A one-dimensional cluster A₂B₂ with contact forces

The real line holds two bosons A of mass 4 and two bosons B of mass 1. H = Σpᵢ²/2mᵢ + Σgᵢⱼδ(xᵢ − xⱼ) over six pairs (ħ = 1), where g(AA) = 0, g(AB) = −1 and g(BB) = 1. Is A₂B₂ stable, and where is the bottom E of its spectrum?

Decimal bounds, including those on the margin of stability, are rounded outwards (lower ones down, upper ones up). Percentages come from the printed bounds.

A pair of reduced mass μ has the cusp exp(−κ|x|), with κ = −μg: κ(AA) = 0 × 2 = 0, κ(AB) = 1 × 4/5 = 4/5 and κ(BB) = −1 × 1/2 = −1/2. So AB is bound at −½ × 4/5 × 1 = −2/5.

Hall–Post: the internal kinetic energy is the sum of the pairs' relative ones with weights (mᵢ + mⱼ)/10, and each weight divides that pair's energy. Dropping the BB repulsion leaves E ≥ −4 × (2/5)/(1/2) = −16/5 = −3.2000.

Barta: E is at least the least Hψ/ψ of any positive ψ. The product ψ of the six cusps cancels every δ, and decays in each gap at the rate a = Σκ of the pairs spanning it. With vᵢ = −∂ᵢ ln ψ/mᵢ, the four orderings up to reflection have
ordering | a | v | Hψ/ψ = −Σ½mv² | probability
AABB | 8/5, 16/5, 11/10 | −2/5, −2/5, 21/10, 11/10 | −8/25 − 8/25 − 441/200 − 121/200 = −69/20 | 121/850
ABAB | 8/5, 11/10, 11/10 | −2/5, 1/2, 0, 11/10 | −8/25 − 1/8 − 121/200 = −21/20 | 176/425
ABBA | 8/5, 11/10, 8/5 | −2/5, 1/2, −1/2, 2/5 | −8/25 − 1/8 − 1/8 − 8/25 = −89/100 | 121/850
BAAB | 11/10, 11/10, 11/10 | −11/10, 0, 0, 11/10 | −121/200 − 121/200 = −121/100 | 128/425
The least value, in AABB, proves E ≥ −69/20 = −3.4500. The probabilities go as 1/Πa, halved for ABBA and BAAB with no separate mirror image, and averaging gives E ≤ −2409/1700 ≤ −1.4170.

The v need not be a gradient. Squaring ∂ᵢ + mᵢvᵢ proves E ≥ −max Σ½mv² whenever the separation speeds of two neighbours, before and after their exchange, add up to at least −2g: 0 for AA, 2 for AB and −2 for BB. The optimum rounds to this, with v reversed and negated in mirror images.
ordering | v | Σ½mv²
AABB | −0.26, −0.26, 1.56, 0.56 | 1.644
ABAB | −0.61, 0.11, 0.29, 1.2 | 1.63845
ABBA | −0.59, 0.5, −0.5, 0.59 | 1.6424
BAAB | −1.28, 0, 0, 1.28 | 1.6384
In AABB, for instance, AA has 2 × 0 = 0, AB has 1.82 + 0.18 = 2 with ABAB and BB has 2 × (−1) = −2. Hence E ≥ −1.644.

For an upper bound, let the rate in a gap depend freely on the two groups that it separates: a = 1.9 for A–AB₂, 1.1 for B–A₂B, 2.8 for A₂–B₂ and 1.6 for AB–AB.
ordering | probability, rounded to sum to 1 | v | Σ½mv² | contacts Σga
AABB | 0.2097 | −0.475, −0.225, 1.7, 1.1 | 2.603 | −2.8 + 1.1 = −1.7
ABAB | 0.3670 | −0.475, 0.3, 0.125, 1.1 | 1.133 | −1.9 − 1.6 − 1.1 = −4.6
ABBA | 0.1063 | −0.475, 0.3, −0.3, 0.475 | 0.9925 | −1.9 + 1.6 − 1.9 = −2.2
BAAB | 0.3170 | −1.1, −0.125, 0.125, 1.1 | 1.273 | −1.1 − 1.1 = −2.2
The unrounded entries give E ≤ −1.5057, and sums of 3, 8 and 24 such functions, with identical particles told apart and then symmetrized, give −1.5204, −1.5423 and −1.5490 (1.3 s).

Against E ≤ −1.5490, relative gaps are 107% for Hall–Post, 123% for Barta and 5.9% for the unrounded v, whose bound is −1.6406 (10 ms). Dropping the BB repulsion lowers that to −2.138. Uncertified, the optimum's multipliers (and the trial state) give probability 0.301 (0.368) to ABAB, 0.288 (0.289) to BAAB and 0.335 (0.252) to AABB, the trial state's three likeliest orderings, while ⟨δ⟩ is 0.72 (0.87) for AA, 0.90 (0.87) for AB and 0.33 (0.40) for BB.

The same bound on the fragments gives thresholds of at least −1.0001 for B + A₂B, −4/5 for AB + AB, at least −0.6004 for A + AB₂ and 0 for A₂ + B₂. So A₂B₂ is stable, by at least 0.5489, or about 35% of |E|.